Hydrogen in a spherical cavity: Temple and Lehmann bounds

In atomic units, H = −½∇² − 1/r acts in the 3D continuum region r < 6, with ψ = 0 at r = 6. Enclose E, the second level with ℓ = 0. Levels are counted within that sector.

Bounds, including intermediate ones, are rounded outwards (lower ones down, upper ones up). Gaps and percentages come from the printed numbers.

If E < ρ ≤ E₃, the third level, then (H − E)(H − ρ) ≥ 0. That gives Temple's E ≥ ⟨H⟩ − variance/(ρ − ⟨H⟩) whenever ⟨H⟩ < ρ. Removing the wall at r = 6 lowers every level, to the Coulomb level n = 3, so E₃ ≥ −1²/(2·3²) ≥ −0.05556. A share 0.64 of the kinetic energy holds −1/r above its level n = 1, −0.5/0.64. The other 0.36 sees the empty cavity, whose third level exceeds 1.233, so E₃ ≥ 0.36·1.233 − 0.5/0.64 ≥ −0.3374. The tangent 1/r ≤ (1/8)/r² + 2 turns the empty cavity's Bessel order 1/2 into 0. That function's third positive zero exceeds 8.653, so E₃ ≥ 8.653²/72 − 2 ≥ −0.9601. For a higher floor, a polynomial with two nodes whose local energy Hψ/ψ is proved to exceed 0.631 shows that E₃ does too. Rounding down, take ρ = 0.63.

Put r = 6x and write the radial function as f(x). On 0 < x < 1,
  Hf = [−x f″ − 2f′ − 12f]/(72x).
The measure is x² dx, and f needs f(1) = 0. The first three basis functions are
  f₁ = 1 − x,  Hf₁ = −(5/36)/x + 1/6
  f₂ = x − x²,  Hf₂ = −(1/36)/x − 1/12 + (1/6)x
  f₃ = x² − x³,  Hf₃ = −1/12 + (1/6)x²
i, j | ⟨fᵢ, fⱼ⟩ | ⟨fᵢ, Hfⱼ⟩ | ⟨Hfᵢ, Hfⱼ⟩
1, 1 | 1/30 | −1/108 | 7/1296
1, 2 | 1/60 | −7/2160 | 5/2592
2, 2 | 1/105 | −1/1080 | 1/1080
1, 3 | 1/105 | −1/720 | 1/1080
2, 3 | 1/168 | −1/5040 | 1/1440
3, 3 | 1/252 | 1/5040 | 11/15120

The 2×2 secular equation 144ε² + 40ε − 7 = 0 has roots −0.39946 and 0.12169 (rounded up), so E ≤ 0.12169. Lehmann's vector, which maximizes the Temple bound, is near
  f = f₁ − 3f₂ = 1 − 4x + 3x²,
  Hf = −(1/18)/x + 5/12 − ½x,
with ⟨H⟩ = 7/72 ≈ 0.097 and variance 0.1040. Subtracting 0.1040/0.533 ≈ 0.195 gives E ≥ −0.098.
The 3×3 secular equation 864ε³ − 336ε² − 336ε + 7 = 0 has roots −0.47179, 0.020438 and 0.84025 (rounded up), so E ≤ 0.020438. Lehmann's vector is near
  f = 5f₁ − 19f₂ + 11f₃ = 5 − 24x + 30x² − 11x³,
  Hf = −(1/6)/x + 3/2 − (19/6)x + (11/6)x²,
with ⟨H⟩ = 3/104 ≈ 0.0288 and variance 0.01565. Subtracting 0.01565/0.6012 ≈ 0.0260 gives E ≥ 0.0028.

More polynomials close the gap, which is given relative to Δ = E₃ − E ≈ 0.619:
functions | Ritz upper | Temple with Ritz's vector | Lehmann lower | gap/Δ | seconds
2 | 0.13 | −0.16 | −0.10 | 0.37 | 0.002
3 | 0.021 | −0.018 | 0.003 | 0.029 | 0.003
4 | 0.01292 | 0.01077 | 0.01231 | 9.9e-4 | 0.003
5 | 0.0127265 | 0.0126975 | 0.0127244 | 3.4e-6 | 0.004
7 | 0.012725103095 | 0.012725102933 | 0.012725103044 | 8.2e-11 | 0.008

The lower bound that each floor gives, with three functions:
floor | ρ | Lehmann
free atom | −0.05556 | no bound
shared kinetic energy | −0.3374 | no bound
inverse-square tangent | −0.9601 | no bound
local energy | 0.631 | 0.0031
At ρ = 0.63, raising the lower bound from 0.003 to 0.012725103044 closes 54% of the 3-function gap.

Local-energy bounds on the lowest level at four values of ℓ:
ℓ | lower | upper
0 | −0.49928 | −0.49927
1 | −0.05556 | −0.05555
2 | 0.18034 | 0.18035
3 | 0.42150 | 0.42151
So E lies above the lowest levels of ℓ = 0 and 1, and below every level of ℓ = 2 and 3.